Temple and Schur bounds for Mn₄ as a triangle with a dangling site

Sites 1, 2, 4 are Mn⁴⁺ (s = 3/2); site 3 is Mn³⁺ (s = 2). H = Σ J Sᵢ·Sⱼ over 4 bonds (model values, cm⁻¹):
J = 60 on 1–3, 2–3
J = 20 on 1–2
J = −10 on 3–4
Bound E(S), the lowest energy of total spin S, and find the ground state's spin.

Bounds are rounded outwards (lower ones down, upper ones up), and the terms of Schur's sum are rounded up. Errors and differences come from the printed numbers.

With S(…) summing spins, H is H₀ = 20 S₁·S₂ + 60 S(1,2)·S₃ plus V = −10 S₃·S₄. If S(1,2) and S(1,2,3) have spins a and b, H₀ has Kambe's levels ε = −20 a(a+1) + 30 b(b+1) − 255. Also −10 S₃·S₄ ≥ −10×2×(3/2) = −30.

By Weyl, a sector's nth level is at least its nth ε − 30; ρ is this bound for n = 2. Its first Kambe state has ⟨H⟩ = η ≥ E, where each bond of V adds J × projection factors × the dot product of the groups it joins. V's squared elements w to other states follow from 6j symbols, and only nonzero ones are listed. Temple gives E ≥ η − Σw/(ρ − η) if η < ρ. The Schur complement gives E ≥ L if L < ρ and Σ w/(ε − 30 − L) ≤ η − L.

S = 1/2, 7 multiplets: (a, b) = (3, 1) at ε = −435, (2, 1) at −315, (3, 2) at −315, (1, 1) at −235, …
  η = −435 − 10×(−1)×(−5/2) = −460, and ρ = −345.
  To (3, 2) at −315: w = 10²×3/2 = 150
  Temple: E ≥ −460 − 150/115 ≥ −461.31.
  Schur: L = −461.29 works, as 150/116.29 ≤ 1.29 ≤ 1.29.

S = 3/2, 11 multiplets: (a, b) = (3, 1) at ε = −435, (2, 0) at −375, (2, 1) at −315, (3, 2) at −315, …
  η = −435 − 10×(−1)×(−1) = −445, and ρ = −405.
  To (3, 2) at −315: w = 10²×24/5 = 480
  Temple: E ≥ −445 − 480/40 ≥ −457.00.
  Schur: L = −449.59 works, as 480/104.59 ≤ 4.59 ≤ 4.59.

S = 5/2, 12 multiplets: (a, b) = (3, 1) at ε = −435, (2, 1) at −315, (3, 2) at −315, (1, 1) at −235, …
  η = −435 − 10×(−1)×(3/2) = −420, and ρ = −345.
  To (3, 2) at −315: w = 10²×63/10 = 630
  Temple: E ≥ −420 − 630/75 ≥ −428.40.
  Schur: L = −427.63 works, as 630/82.63 ≤ 7.625 ≤ 7.63.

Diagonalization certifies −461.02721 ≤ E(1/2) ≤ −461.02720. Errors from that upper end, relative to η − E ≈ −460 + 461.0272 = 1.0272, with Schur and Ritz keeping the lowest Kambe states exactly:
  Weyl: ≥ −465 (387%)
  Temple: ≥ −461.31 (28%)
  1 state: ≥ −461.29 (26%), ≤ −460 (100%)
  3 states: ≥ −461.02721 (<0.01%), ≤ −461.02720 (<0.01%)
Second-order perturbation theory, −460 − 150/120 ≈ −461.25, is too low by 22% of η − E.

For other spins Weyl gives E(7/2) ≥ −345 from (3, 2), E(9/2) ≥ −165 from (3, 3), E(11/2) ≥ 75 from (3, 4), and no less for the rest. So S = 1/2 is lowest, by between −449.59 + 461.0272 = 11.4372 and −445 + 461.02721 = 16.02721 cm⁻¹.